# Turning a rounded numerical certificate into a proof: the π and unpaired electrons of the methyleneamidogen radical with its C–H4 bond stretched to 1.30 Å

The methyleneamidogen radical (CH₂N, SMILES C=[N]), with its C–H4 bond stretched from 1.10 to 1.30 Å. It lies in the xy plane. Bond lengths in Å: C–N 1.21. We keep 3 electrons in 3 localized ROHF/cc-pVDZ orbitals of the doublet, and freeze the other 12. Filled in the mean field: 1 = πz(C–N). Half filled: 2 = p(N). Empty: 3 = πz*(C–N).

H = Σ h_pq E_pq + ½ Σ (pq|rs) (E_pq E_rs − δ_qr E_ps), where E_pq = a†_p↑ a_q↑ + a†_p↓ a_q↓. It is defined by these rounded integrals, in units of 5 millihartree, with h_pq = h_qp and (pq|rs) = (qp|rs) = (rs|pq). Any others are zero.
h11 = −293, h22 = −280, h33 = −220, h13 = 31
(11|11) = 103, (11|22) = 96, (11|33) = 103, (22|22) = 122, (22|33) = 96, (33|33) = 109
(12|12) = 4, (13|13) = 30, (23|23) = 3
(11|13) = −8, (22|13) = −24, (33|13) = −4
(12|23) = −3

Proved bounds are rounded outwards, and the gaps between them come from the printed numbers. Means, estimates and other approximate numbers below are rounded one at a time, so a list of them can miss its exact total in the last digit, and one that shows as zero may just be small.

Let E be the lowest energy of 3 electrons with total spin 1/2. A numerical solver can find a sum of squares that nearly equals H − L, but its output is inexact, so it proves nothing as it stands. The aim is to repair it while giving up as little of L as possible. We keep very few digits here, so that the cost of each step shows.

## A trial state

H is small enough to diagonalize numerically, so we use the ground state and its energy to choose a short trial state, allowing up to nine configurations and 30 determinants in all. For an upper bound, mix these configurations, where |2↑0⟩ means a†_1↑ a†_1↓ a†_2↑ acting on the vacuum, and so on:
φ1 = |2↑0⟩
φ2 = |0↑2⟩
φ3 = |↑↑↓⟩ − 2|↑↓↑⟩ + |↓↑↑⟩
The determinant |2↑0⟩ has the energy −2·293 − 280 + 103 + 2·96 − 4 = −575. By the Slater–Condon rules, the lower triangle of ⟨φi|H + 575|φj⟩ is
φ1: 0
φ2: 30, 153
φ3: 9, −9, 303
Take ψ = 100 φ1 − 19 φ2 − 3 φ3. Then ⟨ψ|H + 575|ψ⟩ = −62466 and ⟨ψ|ψ⟩ = 10415, so E ≤ −575 − 62466/10415 ≤ −580.99.

## The solver's answer

Let e_pqrs = E_pq E_rs − δ_qr E_ps, n_p = E_pp and T_pq = E_pq + E_qp, with numbers in place of subscripts, as in e1123, let N count the electrons, and let S² be the square of their total spin. P_pp = a_p↓ a_p↑ and P_pq = a_q↓ a_p↑ + a_p↓ a_q↑ remove singlet pairs. R_pq = (√2 a_q↑ a_p↑, a_q↓ a_p↑ + a_q↑ a_p↓, √2 a_q↓ a_p↓) removes a triplet pair. S_pq = ½ a_p† σ a_q, with σ the Pauli matrices, is a spin vector. Products of vectors are summed over their components. We give the solver a small penalty, refined over three runs, that favours using fewer operators. The solver says that H − L ≈ Σ G_XY X†Y + Z, with L = −581.09, where
Z = (N − 3)(−176.1 + 49.3 n1 + 49.8 n2 + 49.5 n3 − 19.6 T13) − 2.7(S² − 0.75)
vanishes on the states in question. G should be positive semidefinite, which would make the first part a sum of squares. It has these blocks, shown by their lower triangles.

Block 1:
P11: 0.1
P22: 0.4, 1.2
P33: 0.8, 2.4, 4.7
P13: 2.1, 6.2, 12.3, 32

Block 2:
P11†: 2.1
P22†: 3.6, 7.8
P33†: 0.4, 0.6, 0.1
P13†: −2.3, −9.2, −0.3, 20.5

Block 3:
n1: 1.3
E13: 1.2, 1.2
n2: −2.5, −2.4, 5.1
E31: 0.2, 0.2, −0.5, 0
n3: 1.2, 1.1, −2.4, 0.2, 1.1

Block 4:
S11: 2.9
S13: −17, 99.7
S22: −1.3, 7.4, 0.5
S31: 3.2, −18.9, −1.4, 3.6
S33: 0.6, −3.7, −0.3, 0.7, 0.7

## What is wrong with it

First, the identity isn't exact. To find the error ε = H − L − Z − Σ G X†Y, put everything in normal order, using
P_pr†P_qs = e_pqrs + e_psrq, halved for each P with two equal indices
E_qp†E_rs = e_pqrs + δ_qr E_ps
S_qp†S_rs = ¾ δ_qr E_ps − ¼ e_pqrs − ½ e_psrq
The adjoints of P and R give the same two-electron terms, along with one-electron terms and constants from their commutators. An operator and its adjoint have the same mean in a real state, so we count them together. For example, here are a few coefficients in H, less those in Z and in each block that has them:
e1111: 51.5 − 51.325 − 0.05 − 1.05 − 1.3 + 2.175 = −0.05
e1133: 103 − 100.15 − 32 − 20.5 − 2.4 + 51.95 = −0.1
e1331: 30 − 2.7 − 32 − 20.5 − 1.2 + 26.425 = 0.025
e1333: −8 + 39.2 − 24.6 + 0.6 − 2.6 − 4.5 = 0.1
e2222: 61 − 51.825 − 0.6 − 3.9 − 5.1 + 0.375 = −0.05
Altogether,
ε = −0.235 + 0.15 E11 + 0.05 E13 + 0.05 E22 + 0.125 E33 − 0.05 e1111 + 0.1 e1113 − 0.1 e1122 − 0.1 e1133 + 0.05 e1313 + 0.025 e1331 + 0.1 e1333 − 0.05 e2222

Second, an optimal G has eigenvalues at zero, and rounding pushes some of them below it. The blocks' lowest eigenvalues, rounded down and checked exactly, are −0.04, 0, −0.075 and −0.073.

## The crudest repair

The mean of each E is at most 2 in size, and that of each e at most 4. Adding up the sizes of the coefficients gives ε ≥ −0.235 − 2·0.375 − 4·0.575 = −3.285. A block whose lowest eigenvalue is −η is at least −η Σ X†X, and each X†X is at most its largest eigenvalue:
block 1: Σ X†X ≤ 1 + 1 + 1 + 2 = 5
block 3: Σ X†X ≤ 4 + 2 + 4 + 2 + 4 = 16
block 4: Σ X†X ≤ 0.75 + 1.5 + 0.75 + 1.5 + 0.75 = 5.25
So E ≥ −581.09 − 3.285 − 5·0.04 − 16·0.075 − 5.25·0.073 = −586.15825.

## Using the number of pairs

That allows every term of ε to be as bad as the limits of 2 and 4 permit, all at once, although its mean in ψ is only about −0.19. A better way is to treat ε like a Hamiltonian. For a fixed number of particles it is a constant plus a sum over pairs, with its one-particle part shared among each particle's partners. So it is at least that constant, plus the number of singlet pairs times the lowest singlet eigenvalue of that two-particle matrix, and the same for triplets. Here the electrons form 1.5 singlet and 1.5 triplet pairs, and the 3 holes 1.5 and 1.5. With the eigenvalues rounded down,
by electrons, ε ≥ −0.235 − 1.5·0.05 − 1.5·0.002 = −0.313
by holes, ε ≥ −0.635 + 1.5·0.084 + 1.5·0.112 = −0.341

The same method applies to the sum of the terms −η Σ X†X, whose mean in ψ is about −0.73. By electrons, it is at least −1.5·0.38 − 1.5·0.195 = −0.8625. By holes, it is at least −1.1 + 1.5·0.165 = −0.8525. So E ≥ −581.09 − 0.313 − 0.8525 = −582.2555.

## Letting the pair blocks absorb the errors

An error only matters in the directions where G is nearly zero. Elsewhere G can absorb it for nothing. The blocks of P and R are themselves a two-particle matrix for electrons, and those of their adjoints are one for holes. So add ε, and the terms −η Σ X†X of all the other blocks, to one of these before taking its lowest eigenvalues.
With block 1, by electrons, the sum is at least −0.235 − 1.5·0.306 − 1.5·0.197 = −0.9895.
With block 2, by holes, the sum is at least −1.735 + 1.5·0.141 + 1.5·0.293 = −1.084.
So E ≥ −581.09 − 0.9895 = −582.0795.
We try the remaining repairs only by electrons.

## Raising only the cheap diagonal entries

Adding η to every diagonal entry of a block costs η times the mean of Σ X†X. It may be cheaper to raise only the entries that its negative directions need, and among those to prefer an X†X with a small mean in ψ.
In block 3 the means are about 3.85, 0.07, 1.00, 1.92 and 0.14. Adding 0.05 for E13, 0.1 for E31 and 0.13 for n3 makes it positive.
In block 4 the means are about 0.00, 0.05, 0.75, 1.44 and 0.00. Adding 0.12 for S11 and 0.07 for S22 makes it positive.
With these in place of the terms in η, the sum by electrons is at least −0.235 − 1.5·0.384 − 1.5·0.123 = −0.9955. So E ≥ −581.09 − 0.9955 = −582.0855.

## Writing out the squares instead

Another way to make a block positive is to write it as explicit squares. Complete the square on its largest diagonal entry, round the coefficients, and repeat until only rounding errors are left. Squares are positive however they are rounded, and what is left of the block joins ε.
block 3: 5.1|n2 − 0.49 n1 − 0.47 E13 − 0.1 E31 − 0.47 n3|²
block 4: 99.7|S13 − 0.17 S11 + 0.07 S22 − 0.19 S31 − 0.04 S33|² + 0.54|S33 − 0.14 S11 − 0.04 S22 − 0.11 S31|²
With no terms in η, the sum by electrons is then at least −0.235 − 1.5·0.119 − 1.5·0.078 = −0.5305. So E ≥ −581.09 − 0.5305 = −581.6205.

## What each repair costs

| repair | loss from L, in millihartree |
| --- | --- |
| adding up the sizes | 25.3 |
| counting pairs | 5.83 |
| absorbing the errors | 4.95 |
| raising only the cheap entries | 4.98 |
| writing out the squares | 2.65 |

## Result

So, rounding outwards, −581.63 ≤ E ≤ −580.99 is proved for this Hamiltonian. The window is 0.64 wide (about 3.2 millihartree). Diagonalizing in floating point gives E ≈ −581.00, which isn't part of the proof.

# The same method for the π electrons of diaminocarbene

Diaminocarbene (CH₄N₂, SMILES N[C]N, with its heavy atoms numbered from the left). Bond lengths in Å: N1–C, C–N3 1.33. We keep 4 electrons in 3 localized RHF/cc-pVDZ orbitals, and freeze the other 20. Filled in the mean field: 1 = π(N1–C), 2 = π(C–N3). Empty: 3 = π*(N1–C–N3).

H = Σ h_pq E_pq + ½ Σ (pq|rs) (E_pq E_rs − δ_qr E_ps), where E_pq = a†_p↑ a_q↑ + a†_p↓ a_q↓. It is defined by these rounded integrals, in units of 5 millihartree, with h_pq = h_qp and (pq|rs) = (qp|rs) = (rs|pq). Any others are zero.
h11 = −309, h22 = −309, h33 = −227, h12 = −10, h13 = −3, h23 = −3
(11|11) = 119, (11|22) = 50, (11|33) = 79, (22|22) = 119, (22|33) = 79, (33|33) = 108
(12|12) = 1, (13|13) = 14, (23|23) = 14
(11|12) = −1, (11|13) = 18, (11|23) = −9, (22|12) = −1, (22|13) = −9, (22|23) = 18, (33|12) = 4, (33|13) = −11, (33|23) = −11
(12|13) = −3, (12|23) = −3, (13|23) = 2

Let E be the lowest energy of 4 electrons with total spin 0.

## A trial state

H is small enough to diagonalize numerically, so we use the ground state and its energy to choose a short trial state, allowing up to nine configurations and 30 determinants in all. For an upper bound, mix these configurations, where |↑2↓⟩ means a†_1↑ a†_2↑ a†_2↓ a†_3↓ acting on the vacuum, and so on:
φ1 = |220⟩
φ2 = |202⟩ + |022⟩
φ3 = |2↑↓⟩ − |2↓↑⟩ + |↑2↓⟩ − |↓2↑⟩
The determinant |220⟩ has the energy −2·309 − 2·309 + 119 + 119 + 4·50 − 2·1 = −800. By the Slater–Condon rules, the lower triangle of ⟨φi|H + 800|φj⟩ is
φ1: 0
φ2: 28, 488
φ3: 0, −104, 452
Take ψ = 50 φ1 − 3 φ2 − φ3. Then ⟨ψ|H + 800|ψ⟩ = −4180 and ⟨ψ|ψ⟩ = 2522, so E ≤ −800 − 4180/2522 ≤ −801.65.

## The solver's answer

The solver says that H − L ≈ Σ G_XY X†Y + Z, with L = −801.7, where
Z = (N − 4)(−146.8 + 28.8 n1 + 28.8 n2 + 73.7 n3 + 14.9 T12 − 3.5 T13 − 3.5 T23) + 22 S²
vanishes on the states in question. G should be positive semidefinite, which would make the first part a sum of squares. It has these blocks, shown by their lower triangles.

Block 1:
P11†: 94.3
P22†: 21.1, 94.3
P33†: 6, 6, 0.6
P12†: −15.9, −15.9, −1.7, 4.4
P13†: 19.6, 1.6, 1.1, −2.9, 4.1
P23†: 1.6, 19.6, 1.1, −2.9, −0.3, 4.1

Block 2:
n1: 0.2
E12: 1.2, 9.4
E13: 0.9, 1.5, 39.9
E21: −1.2, −9.4, −1.5, 9.4
n2: −0.2, −1.2, −0.3, 1.2, 0.2
E23: −0.3, −1.5, 9, 1.5, 0.9, 39.9
E31: 0.1, 0.2, 2.5, −0.2, 0, 0.8, 0.2
E32: 0, −0.2, 0.8, 0.2, 0.1, 2.5, 0.1, 0.2
n3: 0, 0, −0.8, 0, 0, −0.8, −0.1, −0.1, 0

Block 3:
S11: 0.1
S12: −0.1, 0.8
S13: −1.3, 4.6, 33.2
S21: −0.1, 0.8, 4.7, 0.8
S22: −0.1, −0.1, 0.6, −0.1, 0.1
S23: 0.6, 4.7, 19.2, 4.6, −1.3, 33.2
S31: 0.1, −0.3, −2, −0.3, 0, −1.3, 0.1
S32: 0, −0.3, −1.3, −0.3, 0.1, −2, 0.1, 0.1
S33: −0.1, 1.9, 11, 1.9, −0.1, 11, −0.7, −0.7, 4.6

## What is wrong with it

First, the identity isn't exact.
For example, here are a few coefficients in H, less those in Z and in each block that has them:
e1111: 59.5 − 12.3 − 47.15 − 0.2 + 0.075 = −0.075
e1221: 1 + 22 − 4.4 − 18.8 + 0.3 = 0.1
e1222: −2 − 29.8 + 31.8 − 0.3 = −0.3
e1331: 14 + 22 − 4.1 − 40.1 + 8.225 = 0.025
e2332: 14 + 22 − 4.1 − 40.1 + 8.225 = 0.025
Altogether,
ε = 0.1 − 0.05 E11 + 0.35 E12 + 0.1 E13 − 0.05 E22 + 0.1 E23 + 0.15 E33 − 0.075 e1111 − 0.3 e1112 + 0.15 e1122 − 0.1 e1212 + 0.1 e1221 − 0.3 e1222 − 0.05 e1223 − 0.05 e1231 + 0.3 e1323 + 0.025 e1331 − 0.15 e1332 + 0.05 e1333 − 0.075 e2222 + 0.025 e2332 + 0.05 e2333 − 0.05 e3333

Second, an optimal G has eigenvalues at zero, and rounding pushes some of them below it. The blocks' lowest eigenvalues, rounded down and checked exactly, are −0.099, −0.082 and −0.113.

## The crudest repair

Adding up the sizes of the coefficients gives ε ≥ 0.1 − 2·0.8 − 4·1.85 = −8.9. A block whose lowest eigenvalue is −η is at least −η Σ X†X, and each X†X is at most its largest eigenvalue:
block 1: Σ X†X ≤ 1 + 1 + 1 + 2 + 2 + 2 = 9
block 2: Σ X†X ≤ 4 + 2 + 2 + 2 + 4 + 2 + 2 + 2 + 4 = 24
block 3: Σ X†X ≤ 0.75 + 1.5 + 1.5 + 1.5 + 0.75 + 1.5 + 1.5 + 1.5 + 0.75 = 11.25
So E ≥ −801.7 − 8.9 − 9·0.099 − 24·0.082 − 11.25·0.113 = −814.73025.

## Using the number of pairs

That allows every term of ε to be as bad as the limits of 2 and 4 permit, all at once, although its mean in ψ is only about −0.01. A better way is to treat ε like a Hamiltonian. Here the electrons form 3 singlet and 3 triplet pairs, and the 2 holes 1 and 0. With the eigenvalues rounded down,
by electrons, ε ≥ 0.1 − 3·0.359 − 3·0.147 = −1.418
by holes, ε ≥ 0.1 − 0.37 = −0.27

The same method applies to the sum of the terms −η Σ X†X, whose mean in ψ is about −1.42. By electrons, it is at least −0.891 − 3·0.328 + 3·0.085 = −1.62. By holes, it is at least −0.984 − 0.537 = −1.521. So E ≥ −801.7 − 0.27 − 1.521 = −803.491.

## Letting the pair blocks absorb the errors

The blocks of P and R are themselves a two-particle matrix for electrons, and those of their adjoints are one for holes. So add ε, and the terms −η Σ X†X of all the other blocks, to one of these before taking its lowest eigenvalues.
With block 1, by holes, the sum is at least −0.884 − 0.595 = −1.479.
So E ≥ −801.7 − 1.479 = −803.179.

## Raising only the cheap diagonal entries

In block 2 the means are about 3.98, 0.01, 0.01, 0.01, 3.98, 0.01, 1.98, 1.98 and 0.03. Adding 0.06 for n1, 0.06 for n2, 0.02 for E31, 0.02 for E32 and 0.44 for n3 makes it positive.
In block 3 the means are about 0.00, 0.01, 0.01, 0.01, 0.00, 0.01, 1.49, 1.49 and 0.00. Adding 0.18 for S11, 0.11 for S12, 0.11 for S21, 0.18 for S22, 0.04 for S31, 0.04 for S32 and 0.17 for S33 makes it positive.
With these in place of the terms in η, the sum by holes is at least −2.14 + 0.258 = −1.882. So E ≥ −801.7 − 1.882 = −803.582.

## Writing out the squares instead

block 2: 39.9|E13 + 0.02 n1 + 0.04 E12 − 0.04 E21 − 0.01 n2 + 0.23 E23 + 0.06 E31 + 0.02 E32 − 0.02 n3|² + 37.8|E23 − 0.01 n1 − 0.05 E12 + 0.05 E21 + 0.03 n2 + 0.01 E31 + 0.06 E32 − 0.02 n3|² + 9.24|E12 + 0.12 n1 − E21 − 0.12 n2 + 0.01 E31 − 0.01 E32|²
block 3: 33.2|S13 − 0.04 S11 + 0.14 S12 + 0.14 S21 + 0.02 S22 + 0.58 S23 − 0.06 S31 − 0.04 S32 + 0.33 S33|² + 22|S23 + 0.06 S11 + 0.09 S12 + 0.09 S21 − 0.08 S22 − 0.01 S31 − 0.06 S32 + 0.21 S33|²
With no terms in η, the sum by holes is then at least 0.08404 − 0.705 = −0.62096. So E ≥ −801.7 − 0.62096 = −802.32096.

## What each repair costs

| repair | loss from L, in millihartree |
| --- | --- |
| adding up the sizes | 65.2 |
| counting pairs | 8.96 |
| absorbing the errors | 7.40 |
| raising only the cheap entries | 9.41 |
| writing out the squares | 3.10 |

## Result

So, rounding outwards, −802.33 ≤ E ≤ −801.65 is proved for this Hamiltonian. The window is 0.68 wide (about 3.4 millihartree). Diagonalizing in floating point gives E ≈ −801.70, which isn't part of the proof.

# The same method for the π electrons of N-methylformamide with its C1–N bond stretched to 2.40 Å

N-methylformamide (C₂H₅NO, SMILES CNC=O, with its heavy atoms numbered from the left), with its C1–N bond stretched from 1.44 to 2.40 Å. Bond lengths in Å: N–C3 1.34; C3–O 1.20. We keep 4 electrons in 3 localized RHF/6-31G* orbitals, and freeze the other 28. Filled in the mean field: 1 = π(C3–O), 2 = π(N–C3). Empty: 3 = π*(N–C3–O).

H = Σ h_pq E_pq + ½ Σ (pq|rs) (E_pq E_rs − δ_qr E_ps), where E_pq = a†_p↑ a_q↑ + a†_p↓ a_q↓. It is defined by these rounded integrals, in units of 10 millihartree, with h_pq = h_qp and (pq|rs) = (qp|rs) = (rs|pq). Any others are zero.
h11 = −164, h22 = −154, h33 = −124, h12 = −7, h13 = −1, h23 = 1
(11|11) = 63, (11|22) = 27, (11|33) = 48, (22|22) = 59, (22|33) = 39, (33|33) = 53
(12|12) = 1, (13|13) = 12, (23|23) = 7
(11|12) = −1, (11|13) = 11, (11|23) = −7, (22|13) = −5, (22|23) = 10, (33|12) = 2, (33|13) = −3, (33|23) = −5
(12|13) = −3, (12|23) = −1

Let E be the lowest energy of 4 electrons with total spin 0.

## A trial state

H is small enough to diagonalize numerically, so we use the ground state and its energy to choose a short trial state, allowing up to nine configurations and 30 determinants in all. For an upper bound, mix these configurations, where |↑2↓⟩ means a†_1↑ a†_2↑ a†_2↓ a†_3↓ acting on the vacuum, and so on:
φ1 = |220⟩
φ2 = |022⟩
φ3 = |202⟩
φ4 = |↑2↓⟩ − |↓2↑⟩
The determinant |220⟩ has the energy −2·164 − 2·154 + 63 + 59 + 4·27 − 2·1 = −408. By the Slater–Condon rules, the lower triangle of ⟨φi|H + 408|φj⟩ is
φ1: 0
φ2: 12, 106
φ3: 7, 1, 116
φ4: 2, −26, 2, 110
Take ψ = 50 φ1 − 6 φ2 − 3 φ3 − 2 φ4. Then ⟨ψ|H + 408|ψ⟩ = −4964 and ⟨ψ|ψ⟩ = 2553, so E ≤ −408 − 4964/2553 ≤ −409.94.

## The solver's answer

Here we let the solver use only one-electron operators and the adjoints of the P and R. The solver says that H − L ≈ Σ G_XY X†Y + Z, with L = −409.97, where
Z = (N − 4)(−79.5 + 34.4 n1 + 3.5 n2 + 31.1 n3 + 3.5 T12 + 3 T13 − 4.7 T23) + 4.6 S²
vanishes on the states in question. G should be positive semidefinite, which would make the first part a sum of squares. It has these blocks, shown by their lower triangles.

Block 1:
P11†: 6.9
P22†: 18, 58.8
P33†: 1.8, 5.3, 0.5
P12†: −1, −3.8, −0.3, 0.3
P13†: 1.2, 3.8, 0.3, −0.2, 0.3
P23†: 1, 14.7, 0.8, −1.4, 1, 12.3

Block 2:
n1: 0.1
E12: −0.3, 1.7
E13: 1.2, −0.1, 22.4
E21: 0.6, −3.6, 0.2, 7.7
n2: −0.1, 0.3, −0.2, −0.6, 0
E23: 0.4, −1.8, 1.5, 4, −0.3, 2.2
E31: 0.1, 0, 2.7, −0.1, 0, 0.1, 0.3
E32: 0, −0.2, −0.1, 0.4, 0, 0.2, 0, 0
n3: −0.1, 0, −0.9, −0.1, 0, −0.1, −0.1, 0, 0

Block 3:
S11: 4.1
S12: 1.3, 2.9
S13: −8, 3.9, 32.2
S21: 3.8, 6.6, 6.1, 15
S22: −0.4, −0.2, 0.6, −0.6, 0
S23: 3.9, 5.5, 3.2, 12.9, −0.6, 11.2
S31: 0.7, −0.5, −3.2, −0.8, −0.1, −0.5, 0.3
S32: −0.4, −0.4, 0, −1, 0.1, −0.9, 0, 0.1
S33: −1.7, 1.2, 8, 2.1, 0.1, 1.3, −0.8, 0, 2

## What is wrong with it

First, the identity isn't exact.
For example, here are a few coefficients in H, less those in Z and in each block that has them:
e1111: 31.5 − 30.95 − 3.45 − 0.1 + 3.075 = 0.075
e1113: 22 − 6 − 2.4 − 2.6 − 10.95 = 0.05
e1133: 48 − 63.2 − 0.3 + 0.2 + 15.4 = 0.1
e1221: 1 + 4.6 − 0.3 − 9.4 + 4.075 = −0.025
e1322: −10 − 6 + 2.8 + 0.4 + 12.75 = −0.05
Altogether,
ε = −0.03 + 0.1 E11 + 0.15 E12 − 0.15 E13 + 0.25 E23 − 0.2 E33 + 0.075 e1111 + 0.05 e1112 + 0.05 e1113 + 0.05 e1122 − 0.15 e1123 + 0.1 e1133 + 0.1 e1212 − 0.025 e1221 − 0.05 e1223 − 0.15 e1231 − 0.05 e1232 + 0.05 e1233 − 0.05 e1322 − 0.15 e1323 + 0.025 e1331 − 0.1 e1332 + 0.2 e1333 + 0.05 e2222 − 0.15 e2223 + 0.1 e2233 − 0.05 e2323 + 0.025 e2332 − 0.05 e2333 + 0.1 e3333

Second, an optimal G has eigenvalues at zero, and rounding pushes some of them below it. The blocks' lowest eigenvalues, rounded down and checked exactly, are −0.064, −0.117 and −0.119.

## The crudest repair

Adding up the sizes of the coefficients gives ε ≥ −0.03 − 2·0.85 − 4·1.95 = −9.53. A block whose lowest eigenvalue is −η is at least −η Σ X†X, and each X†X is at most its largest eigenvalue:
block 1: Σ X†X ≤ 1 + 1 + 1 + 2 + 2 + 2 = 9
block 2: Σ X†X ≤ 4 + 2 + 2 + 2 + 4 + 2 + 2 + 2 + 4 = 24
block 3: Σ X†X ≤ 0.75 + 1.5 + 1.5 + 1.5 + 0.75 + 1.5 + 1.5 + 1.5 + 0.75 = 11.25
So E ≥ −409.97 − 9.53 − 9·0.064 − 24·0.117 − 11.25·0.119 = −424.22275.

## Using the number of pairs

That allows every term of ε to be as bad as the limits of 2 and 4 permit, all at once, although its mean in ψ is only about 0.68. A better way is to treat ε like a Hamiltonian. Here the electrons form 3 singlet and 3 triplet pairs, and the 2 holes 1 and 0. With the eigenvalues rounded down,
by electrons, ε ≥ −0.03 − 3·0.087 − 3·0.077 = −0.522
by holes, ε ≥ 1.17 − 1.269 = −0.099

The same method applies to the sum of the terms −η Σ X†X, whose mean in ψ is about −1.83. By electrons, it is at least −0.576 − 3·0.468 + 3·0.009 = −1.953. By holes, it is at least −1.404 − 0.485 = −1.889. So E ≥ −409.97 − 0.099 − 1.889 = −411.958.

## Letting the pair blocks absorb the errors

The blocks of P and R are themselves a two-particle matrix for electrons, and those of their adjoints are one for holes. So add ε, and the terms −η Σ X†X of all the other blocks, to one of these before taking its lowest eigenvalues.
With block 1, by holes, the sum is at least −0.234 − 1.471 = −1.705.
So E ≥ −409.97 − 1.705 = −411.675.

## Raising only the cheap diagonal entries

In block 2 the means are about 3.93, 0.03, 0.03, 0.01, 3.99, 0.01, 1.96, 1.96 and 0.07. Adding 0.09 for n1, 0.12 for E12, 0.32 for E21, 0.1 for n2, 0.08 for E31, 0.05 for E32 and 0.31 for n3 makes it positive.
In block 3 the means are about 0.00, 0.02, 0.02, 0.01, 0.00, 0.01, 1.47, 1.47 and 0.00. Adding 0.1 for S11, 0.15 for S12, 0.19 for S21, 0.27 for S22, 0.05 for S31, 0.01 for S32 and 0.24 for S33 makes it positive.
With these in place of the terms in η, the sum by holes is at least −0.83 − 1.553 = −2.383. So E ≥ −409.97 − 2.383 = −412.353.

## Writing out the squares instead

block 2: 22.4|E13 + 0.05 n1 + 0.01 E21 − 0.01 n2 + 0.07 E23 + 0.12 E31 − 0.04 n3|² + 7.7|E21 + 0.08 n1 − 0.47 E12 − 0.08 n2 + 0.52 E23 − 0.02 E31 + 0.05 E32 − 0.01 n3|²
block 3: 32.2|S13 − 0.25 S11 + 0.12 S12 + 0.19 S21 + 0.02 S22 + 0.1 S23 − 0.1 S31 + 0.25 S33|² + 13.8|S21 + 0.39 S11 + 0.42 S12 − 0.05 S22 + 0.89 S23 − 0.01 S31 − 0.07 S32 + 0.04 S33|²
With no terms in η, the sum by holes is then at least −0.03308 − 0.881 = −0.91408. So E ≥ −409.97 − 0.91408 = −410.88408.

## What each repair costs

| repair | loss from L, in millihartree |
| --- | --- |
| adding up the sizes | 143 |
| counting pairs | 19.9 |
| absorbing the errors | 17.1 |
| raising only the cheap entries | 23.8 |
| writing out the squares | 9.14 |

## Result

So, rounding outwards, −410.89 ≤ E ≤ −409.94 is proved for this Hamiltonian. The window is 0.95 wide (about 9.5 millihartree). Diagonalizing in floating point gives E ≈ −409.97, which isn't part of the proof.